The inverse-distance sum at Br in AlBr from density matrices under an energy cap

AlBr has a bond of 2.34 Å, with z pointing from Al to Br. Ĥ is the Coulomb Hamiltonian of 10 electrons (38 more are frozen) in 8 orbitals: 10σ² 11σ² 5π⁴ 12σ² of Hartree–Fock (RHF) in cc-pVTZ, and the 3 virtual combinations closest to the STO-3G space. Its rounded integrals define a finite-basis problem, not the continuum one. Energies are in mEh, with totals counted from E(RHF) = −2814.453 Eh. The Fock levels are 10σ −984 (95% on Br), 11σ −510 (63% on Br), 5π −415 (97% on Br), 12σ −329 (77% on Al), 6π 234 (97% on Al) and 13σ 376 (80% on Al). Percentages are uncertified weights of orbitals on atoms and, below, of vectors in excitations i → a of the RHF determinant (only the largest are listed).

ψ is the lowest of 328 ¹A₁ states (in C₂v), and A is the inverse-distance sum at Br, Σ1/r over the active electrons, with r measured from the Br nucleus (in a₀⁻¹). Operators are projected on these states. Enclose ⟨A⟩ in ψ by semidefinite programs over the 352 elements of the one- and two-electron density matrices, given the electron number N, the spin S and an upper bound U on the energy. Bounds are rounded outwards. Widths are taken from the printed bounds; other table entries, intermediate steps and diagnostics use unrounded values.

The one-electron matrix of A has the rounded eigenvalues 0.166, 0.215 (×2), 0.282, 0.599 (×2), 0.644, 0.747. Filling the unrounded ones from either end with 5 pairs gives A₋ = 2.95 ≤ A ≤ A₊ = 5.75. Shell by shell, RHF gives 2×0.7245 (10σ) + 2×0.4945 (11σ) + 4×0.5845 (5π) + 2×0.2758 (12σ) ≈ 5.328. Every state has ⟨O†O⟩ ≥ 0 for O ~ aa (D), a†a† (Q) and a†a (G), and ⟨O†O + OO†⟩ ≥ 0 for aaa (T1) and a†aa (T2). For O ~ a†a that keep its spin and spatial symmetry, the eigenstate ψ also obeys 8 Brillouin equations ⟨[Ĥ, O]⟩ = 0 (B) and, being the lowest, stability, ⟨[O†, [Ĥ, O]]⟩ ≥ 0 (St). So ⟨A⟩ lies between the extremes of A over all density matrices that pass these tests and have ⟨Ĥ⟩ ≤ U; no gap is needed. With U = −24.24, from full CI, verified dual solutions give these intervals, whose widths are in units of 0.00594, the distance from RHF's 5.32776 to the uncertified true 5.32182:
conditions | largest block | seconds | energy ≥ | ⟨A⟩ | width
D and occupations ≤ 2 | 16 | 0.39 | −2552 | [3.84, 5.75] | 320
DQ | 16 | 0.56 | −46 | [5.14, 5.39] | 42
DQG | 24 | 1.3 | −25.23 | [5.299, 5.343] | 7.4
DQG + B | 24 | 1.3 | −25.23 | [5.313, 5.328] | 2.5
DQG + T1 + T2 | 160 | 32 | −24.254 | [5.3193, 5.3243] | 0.84
DQG + T1 + T2 + B | 160 | 32 | −24.254 | [5.3210, 5.3226] | 0.27

B removes 66% of the DQG width. It cannot raise the energy bound, since the relaxed set is closed under orbital rotations. T1 and T2 take the distance from that bound to U from 0.99 to 0.014, for which a square-root law predicts a width of 0.044×√(0.014/0.99) ≈ 0.0052; it is 0.005. Keeping occupations between 0 and 2, DQG + B gives [5.309, 5.334] without D, [5.292, 5.331] without Q and [5.19, 5.34] without G.

On states of this N and S, with the squares O†O sorted by O's spin, the DQG certificates read, with rounded multipliers, A − 5.299 ⪰ 0.0112(U − Ĥ) + squares, whose mean in ψ includes 59% from singlet G, 18% from singlet Q and 15% from triplet G; and 5.343 − A ⪰ 0.0107(U − Ĥ) + squares, whose mean in ψ includes 55% from singlet G, 20% from singlet Q and 16% from triplet G. DQG's extreme one-electron density matrices (uncertified) differ most in:
element | of A | at the minimum | in ψ | at the maximum
12σ–13σ | 0.114 | −0.023 | 0.011 | 0.047
5π–6π | 0.073 | −0.040 | −0.015 | 0.007
11σ–13σ | 0.095 | −0.039 | −0.018 | 0.003
10σ–13σ | 0.071 | −0.012 | −0.001 | 0.011
The minimum has |⟨[Ĥ, O]⟩| = 41 for the rotation of 12σ into 13σ, and a violated doublet T2 condition, led by a†(13σ) a(13σ) a(12σ). The maximum has |⟨[Ĥ, O]⟩| = 42 for the rotation of 12σ into 13σ, and a violated doublet T2 condition, led by a†(11σ) a(12σ) a(11σ).

Looser caps give these intervals, beside the extremes over genuine states under the same cap:
cap U | all ¹A₁ states (uncertified) | DQG | DQG + B | DQG + B + St
none | – | [2.95, 5.75] | [2.97, 5.62] | [3.96, 5.49]
0 (RHF) | [5.21, 5.42] | [5.20, 5.43] | [5.277, 5.350] | [5.277, 5.350]
−23.8 (CISD) | [5.307, 5.336] | [5.294, 5.347] | [5.312, 5.329] | [5.312, 5.329]
−24.24 (full CI) | [5.3201, 5.3235] | [5.299, 5.343] | [5.313, 5.328] | [5.313, 5.328]

Under the RHF and CISD caps, DQG + B gives a narrower interval than perfect knowledge of which density matrices belong to states would. With no cap, B and St leave 55% of DQG's interval, and B alone 95%. The RHF value, 5.32776, is first excluded by DQG + T1 + T2, and DQG + T1 + T2 + B proves that correlation in this space lowers ⟨A⟩ by 0.0051 to 0.0068 a₀⁻¹.